Is there a gap in a qubit chain with the move 001 ↔ 100?

Each site of an infinite chain has the states |0⟩, |1⟩, and H = Σhᵢ, where hᵢ acts on 3 consecutive sites as P₁ + (1/2)P₂, with orthogonal projectors on
P₁: |001⟩ − 2|100⟩
P₂: the span of |010⟩, |101⟩, |111⟩
Bound Δ, the infimum of the positive spectrum over all finite defects and domain walls between zero-energy states.

All bounds are rounded outwards (lower ones down, upper ones up). The percentage width comes from the printed bounds, as does the percentage after “at least”, which is rounded down.

The moves conserve the count N(1). Up to period 3, the repeating pattern on which no term acts is 0.

Upper bounds. H maps a finite defect in such patterns only to other shapes and positions of it, and any positive level among these is at least Δ (z is the Bloch phase per step, tried at ±1). A search of hundreds of defects for low levels gave these examples:
- …000 1 000… only hops, in steps of 2. On it 10H = 15 − 4z − 4z⁻¹. At z = 1 this is 7/10.
- …000 11 000… reaches more than 1000 shapes. Keeping 3, 10, 40, 200, 1000 of them, always adding the narrowest neighbour (widths up to 6, 20, 80, 400, 2000), and minimizing ⟨H²⟩/⟨H⟩, which ignores zero modes, gives Δ ≤ 0.700, 0.6801, 0.6801, 0.6801, 0.6801, the last at z = 1.

On 4 sites, h₁+h₂ splits the strings on which it acts into connected classes:
0001 0100: [[2,−4], [−4,13]]/10, characteristic polynomial 10x² − 15x + 1, eigenvalues (15 − √185)/20, (15 + √185)/20
0010 1000: [[7,−4], [−4,8]]/10, characteristic polynomial 10x² − 15x + 4, eigenvalues (15 − √65)/20, (15 + √65)/20
0011 1001 1100: [[1,−2,0], [−2,5,−2], [0,−2,4]]/5, eigenvalues 0, 3/5, 7/5
0101 (and 2 more with this spectrum): 1
0111 (and 3 more with this spectrum): 1/2

On 5 sites, h₁+h₂+h₃ has these classes:
00001 00100 10000 (and 2 more with this spectrum): [[2,−4,0], [−4,15,−4], [0,−4,8]]/10, characteristic polynomial 50x³ − 125x² + 67x − 4, eigenvalues 0.0681, 0.664, 1.77
00010 01000: [[7,−4], [−4,13]]/10, eigenvalues 1/2, 3/2
00101 10001 10100: [[6,−2,0], [−2,5,−2], [0,−2,9]]/5, eigenvalues 3/5, 7/5, 2
00111 10011 11001 11100: [[7,−4,0,0], [−4,10,−4,0], [0,−4,10,−4], [0,0,−4,13]]/10, characteristic polynomial 100x⁴ − 400x³ + 543x² − 286x + 47, eigenvalues 0.301, 0.714, 1.29, 1.70
01010 (and 2 more with this spectrum): 3/2
01011 (and 5 more with this spectrum): 1
01101 (and 3 more with this spectrum): 1/2

A short certificate, checked exactly, is M = 0.35{h₁,h₂} + 0.45{h₂,h₃} + 0.13{h₃,h₄} + 0.07{h₄,h₅} + 0.5{h₁,h₃} + 0.38{h₂,h₄} + 0.12{h₃,h₅} + 0.15{h₁,h₄} + 0.85{h₂,h₅} + {h₁,h₅} + ΣᵢΣ_P aᵢ(P) g(P) Pᵢ ≥ 0, where h = Σg(P) P:
projector | g | a₁, a₂, a₃, a₄, a₅ | g − Σa
P₁ | 1 | 0.18, 0.15, 0.17, 0.08, 0.04 | 0.38
P₂ | 1/2 | −0.28, −0.13, 0.2, 0.15, 0.18 | 0.38
The anticommutators have total weight 1 at each distance up to 4, as in H², and farther terms commute and have products ≥ 0. So the translates of M add up to at most H² − 0.38H, and Δ ≥ 0.38.

Lower bounds. Let εₘ be the least nonzero level of m consecutive terms with open ends. Terms more than 2 apart commute, so their products are ≥ 0, and ‖h‖ ≤ 1. Squaring the block and adding its translates, as Knabe did, then gives Δ ≥ (mεₘ − 2²)/(m − 2), which no length below makes positive. More flexibly, a semidefinite program makes Σᵢⱼhᵢhⱼ/(m − |i − j|) − γΣhᵢ/m + Y⊗1 − 1⊗Y ≥ 0 on the block, where Y acts on the excited states of m − 1 terms, within each class of strings that they connect. Over all translates Y cancels and only distant products are missing, so H² ≥ γH and Δ ≥ γ.
m | largest matrix | εₘ ≥ | in the class of | unknowns in Y | γ | seconds
3 | 4 | 0.0681 | 00001 | 16 | fails (≈ −0.54) | 0.03
4 | 6 | 0.0685 | 000011 | 50 | 0.499 | 0.1
5 | 10 | 0.0760 | 0000001 | 127 | 0.610 | 0.3
6 | 15 | 0.0768 | 00000001 | 330 | 0.641 | 0.6
7 | 21 | 0.0768 | 000000001 | 877 | 0.666 | 1
8 | 35 | 0.0769 | 0000000001 | 2378 | 0.6715 | 4
9 | 56 | 0.0769 | 00000000001 | 6557 | 0.6771 | 44

What mattered at m = 7. Each version of that inequality is limited by a worst block state (uncertified), whose products at distance 0, 1, … add up to about the best γ, in units of its energy. With Y = 0 it has <1, <1, <1, 4, 5, 52, 39% of its energy on successive terms, whereas Y forces equal shares.
version | % of its energy in the leading parts of h | products by distance | γ
Y = 0 | P₂: 56, P₁: 44 | 0.720, −0.602, −0.171, ≈0, ≈0, ≈0, ≈0 | none
no products beyond distance 2 | P₁: 62, P₂: 38 | 0.811, −0.067, −0.377 | 0.366
full | P₁: 73, P₂: 27 | 0.863, −0.020, −0.422, 0.111, 0.095, 0.023, 0.017 | 0.666

So 0.6771 ≤ Δ ≤ 0.6801, a width of 0.44% of the upper bound. The level ε₉ ≤ 0.0770, with ≈0, <1, ≈0, 1, <1, 5, 3, 56, 35% of its energy on successive terms, lies at least 88% below Δ: the ends put it inside the bulk gap.